The mixture A₁₀B₄ in a one-dimensional trap, with contact forces

Ten bosons A of mass 1 and four bosons B of mass 6 move in ℝ, each with p²/2m + ½mx² (ħ = ω = 1). A pair at distance r has V = 0 for AA, V = −0.3δ(r) for AB and V = 0 for BB. E is the ground-state energy.

Bounds, including those on the pairs' levels, are rounded outwards (lower ones down, upper ones up). The gap and percentages come from the printed numbers.

The total mass is 10 + 24 = 34. Post's identity makes H − 1/2 a sum of pair terms ½wp² + ½kr² + V, with k = mm′/34 and w = (m + m′)²/(34mm′). For gδ(r) the lowest level is η√(wk), where 2Γ(¾ − η/2)/Γ(¼ − η/2) = −γ and γ = g/(w³k)^¼.
pair | number | k | w | √(wk) | γ | η | level ≥
AA | 45 | 1/34 | 2/17 | 0.05882 | 0 | 0.5000 | 0.0294
AB | 40 | 3/17 | 49/204 | 0.2059 | −1.34905 | −0.8022 | −0.1652
BB | 6 | 18/17 | 2/17 | 0.3529 | 0 | 0.5000 | 0.1764
So E ≥ 0.5 + 45 × 0.0294 − 40 × 0.1652 + 6 × 0.1764 = −3.7266.

The internal kinetic energy of A₁₀ and B₄ can be reshared, since any normalized mix of pᵢ − P/N, pⱼ − P′/N′ and two species' relative momentum is conjugate to r, with P and P′ their total momenta. A share s from N bosons of total mass M gives like pairs w = 4s/M, and n unlike pairs √w = Σ√(s(N − 1)²/Mn) + √((M + M′)²/34MM′n). A gives 0.045 (was 5/17) to AA and 0.955 (was 12/17) to AB; B gives 0.786 (was 5/17) to AB and 0.214 (was 12/17) to BB (10 ms to optimize).
pair | w, rounded down | √(wk) | γ | η | level ≥
AA | 0.045 × 2/5 ≥ 0.018000 | 0.02301 | 0 | 0.5000 | 0.0115
AB | [√(0.955 × 81/400) + √(0.786 × 3/320) + √(17/4800)]² ≥ 0.34235 | 0.2458 | −1.0342 | −0.3831 | −0.0942
BB | 0.214 × 1/6 ≥ 0.035666 | 0.1943 | 0 | 0.5000 | 0.0971
Now E ≥ 0.5 + 45 × 0.0115 − 40 × 0.0942 + 6 × 0.0971 = −2.1679.

From above take exp(−½Σar²), with a = 0.038 for AA, 0.4 for AB and 1.2 for BB. A pair has ⟨r²⟩ = (1/2)R and ⟨δ⟩ = 1/√(πR), where R is its resistance in a network of conductances a. Modes within A have stiffness 10 × 0.038 + 4 × 0.4 = 1.98 and within B have stiffness 10 × 0.4 + 4 × 1.2 = 8.8. Energies are rounded up.
pair | R | (1/4)a(1/m + 1/m′) | (1/4)kR | ⟨V⟩ | all such pairs
AA | 2/1.98 ≈ 1.010 | 0.0190 | 0.0075 | 0 | 1.1925
AB | (9/10)/1.98 + (3/4)/8.8 + 1/16.00 ≈ 0.6023 | 0.1167 | 0.0266 | −0.2180 | −2.9880
BB | 2/8.8 ≈ 0.2273 | 0.1000 | 0.0602 | 0 | 0.9612
With the centre of mass, E ≤ −0.3343.

So −2.1679 ≤ E ≤ −0.3343. The gap 1.8336 is 21% of the trial state's Σ|⟨V⟩| = 8.72, and resharing closed 46% of Post's. Gaussians of the unrounded widths overshoot the reshared levels by totals of 0.0205 for AA, 1.7963 for AB and 0.0140 for BB, leaving 0.0028 for the trial state's extra kinetic energy and rounding.

Changing only AB gives:
V for AB | A's share to AB | Post | reshared | upper
0.3δ(r) | 0.74 | 10.901 | 10.905 | 12.593
−0.15δ(r) | 0.87 | 2.889 | 3.143 | 3.631
−0.6δ(r) | 0.994 | −26.823 | −18.263 | −11.141